Sturmian bounds for HeH₁₆¹⁷⁺ as a capped octagonal antiprism

Nuclei 1–8 (charge 1) are at height z = 0.3, 0.78 from the z axis, at azimuths 0°, 45°, …, 315°; nuclei 9–16 (charge 1) are at height z = −0.3, 0.78 from the z axis, at azimuths 22.5°, 67.5°, …, 337.5°; nucleus 17 (charge 2) is at (0,0,0.9). They are held fixed. An electron in ℝ³, at distances r₁, …, r₁₇ from them, has H = −½Δ − 1/r₁ − … − 1/r₁₆ − 2/r₁₇ in atomic units. We enclose its ground energy E.

Bounds are rounded outwards (lower ones down, upper ones up), and the ratios Mv/v up for E's lower bound and down for its upper one. Gaps and percentages of −E come from the printed bounds.

The point group C₈v makes the sites within {1–8} and {9–16} equivalent. The table gives the distances Rᵢⱼ, the potential of the other charges Zⱼ, and ⟨H⟩ (rounded up) in each nucleus's own 1s orbital. Distances, overlaps and matrices are shown rounded, but used unrounded.
site | to 1–8 | to 9–16 | to 17 | Σ Zⱼ/Rᵢⱼ | 1s energy
1 | 0.597 (×2), 1.10 (×2), 1.44 (×2), 1.56 | 0.673 (×2), 1.05 (×2), 1.43 (×2), 1.64 (×2) | 0.984 | 16.7 | −12.2
9 | 0.673 (×2), 1.05 (×2), 1.43 (×2), 1.64 (×2) | 0.597 (×2), 1.10 (×2), 1.44 (×2), 1.56 | 1.43 | 16.1 | −11.9
17 | 0.984 (×8) | 1.43 (×8) | – | 13.7 | −15.1
Site 17 gives E ≤ −15.1, and merging all 18 units of charge gives E ≥ −162.

In the inner product of −½Δ + k²/2, k/rᵢ = Σₙ Pᵢₙ/n, where Pᵢₙ projects on the n² Sturmians of shell n about site i (hydrogen orbitals, all with exponent k). So H ≥ −k²/2 exactly when K = Σ ZᵢPᵢₙ/n is at most k (Birman–Schwinger). Past shell N, replacing 1/n by 1/(N+1) raises K and gives a lower bound on E, while replacing it by 0 gives an upper bound. As Σₙ Pᵢₙ = 1, either leaves a finite matrix.

For N = 1, K ≤ 9 + ½Σ ZᵢPᵢ₁, and that sum's nonzero eigenvalues are those of Mᵢⱼ = S(Rᵢⱼ)Zⱼ, with the overlap S(R) = (1+kR)e^(−kR). For a positive v, the top one lies between the least and greatest (Mv)ᵢ/vᵢ (Collatz–Wielandt). At k = 10.1, S(0.597) = 0.017, S(0.673) = 0.0087, S(0.984) = 0.00053 and the rest are under 0.0005. Here are M, with its columns summed over equivalent sites, and a v:
M | 1–8 | 9–16 | 17 | v | Mv/v
1 | 1.034 | 0.018 | 0.001 | 1 | 1.054
9 | 0.018 | 1.034 | <0.001 | 1 | 1.053
17 | 0.004 | <0.001 | 2 | 1 | 2.005
So K ≤ 9 + 2.005/2 ≤ 10.1, and E ≥ −51.005.
For the upper bound, K ≥ Σ ZᵢPᵢ₁. At k = 3.4, S(0.597) = 0.398, S(0.673) = 0.334, S(0.984) = 0.153, S(1.05) = 0.127, S(1.10) = 0.112, S(1.43) = 0.045, S(1.43) = 0.045, S(1.44) = 0.044, S(1.56) = 0.031 and S(1.64) = 0.025. Here are M, with its columns summed over equivalent sites, and a v:
M | 1–8 | 9–16 | 17 | v | Mv/v
1 | 2.139 | 1.062 | 0.306 | 10 | 3.431
9 | 1.062 | 2.139 | 0.090 | 9 | 3.429
17 | 1.225 | 0.361 | 2 | 11 | 3.409
So K reaches 3.409 ≥ 3.4, and E ≤ −5.78.

More shells, with k tuned, give these bounds in interval arithmetic. Only functions invariant under C₈v are needed, as the ground state is positive.
N | functions | tail 18/(N+1) | lower | upper | gap/(−E) | time
1 | 3 | 9 | −50.1 | −5.8 | 238% | 40 ms
2 | 11 | 6 | −27.0 | −10.1 | 91% | 30 ms
3 | 26 | 9/2 | −20.0 | −13.9 | 33% | 30 ms
4 | 50 | 18/5 | −18.9 | −16.8 | 11% | 50 ms
6 | 133 | 18/7 | −18.65 | −18.53 | 0.64% | 60 ms
8 | 276 | 2 | −18.630 | −18.601 | 0.16% | 0.1 s
12 | 816 | 18/13 | −18.6229 | −18.6155 | 0.040% | 1.4 s
16 | 1804 | 18/17 | −18.6214 | −18.6180 | 0.018% | 7.1 s
From N = 8 to 16 the gap falls like N^−3.1. The upper bound passes site 17's −15.1 by N = 4. An uncertified Ritz calculation in 555 Gaussians gives −18.6190.

A cut only misprices the weight beyond it. Here, uncertified, are the N = 16 trial state's weights ⟨Pᵢₙ⟩ in percent, the Gaussians' ⟨1/rᵢ⟩ = −∂E/∂Zᵢ, and the same derivative of the N = 2 lower bound.
site | n=1 | 2 | 3 | 4 | 5 | 6 | n>6 | ⟨1/rᵢ⟩ | at N=2
1 | 5.8 | 19.1 | 29.8 | 26.1 | 13.7 | 4.1 | 1.4 | 1.22 | 2.44
9 | 3.7 | 14.2 | 26.7 | 28.6 | 18.7 | 6.5 | 1.6 | 1.10 | 2.43
17 | 6.4 | 17.5 | 31.2 | 30.1 | 12.5 | 1.6 | 0.7 | 1.24 | 7.28
So ⟨−½Δ⟩ ≈ −18.62 + 8×1.22 + 8×1.10 + 2×1.24 ≈ 2.4. Cutting only some sites from 12 shells to 2 drops the lower bound from −18.63 to −21.10 for {9–16} (13% of −E), −20.32 for {1–8} (9.1%) and −18.99 for {17} (1.9%).

Changing the charge of {1–8}, at N = 12:
charge | E
0.25 | [−11.6433, −11.6379]
0.5 | [−13.8855, −13.8799]
0.75 | [−16.2172, −16.2111]
1 | [−18.6229, −18.6155]
1.25 | [−21.0902, −21.0805]
1.5 | [−23.611, −23.596]
E is concave in it, with slope −8⟨1/r₁⟩. So the chords from 1 to 0.75 and 1.25 prove 1.1 ≤ ⟨1/r₁⟩ ≤ 1.24.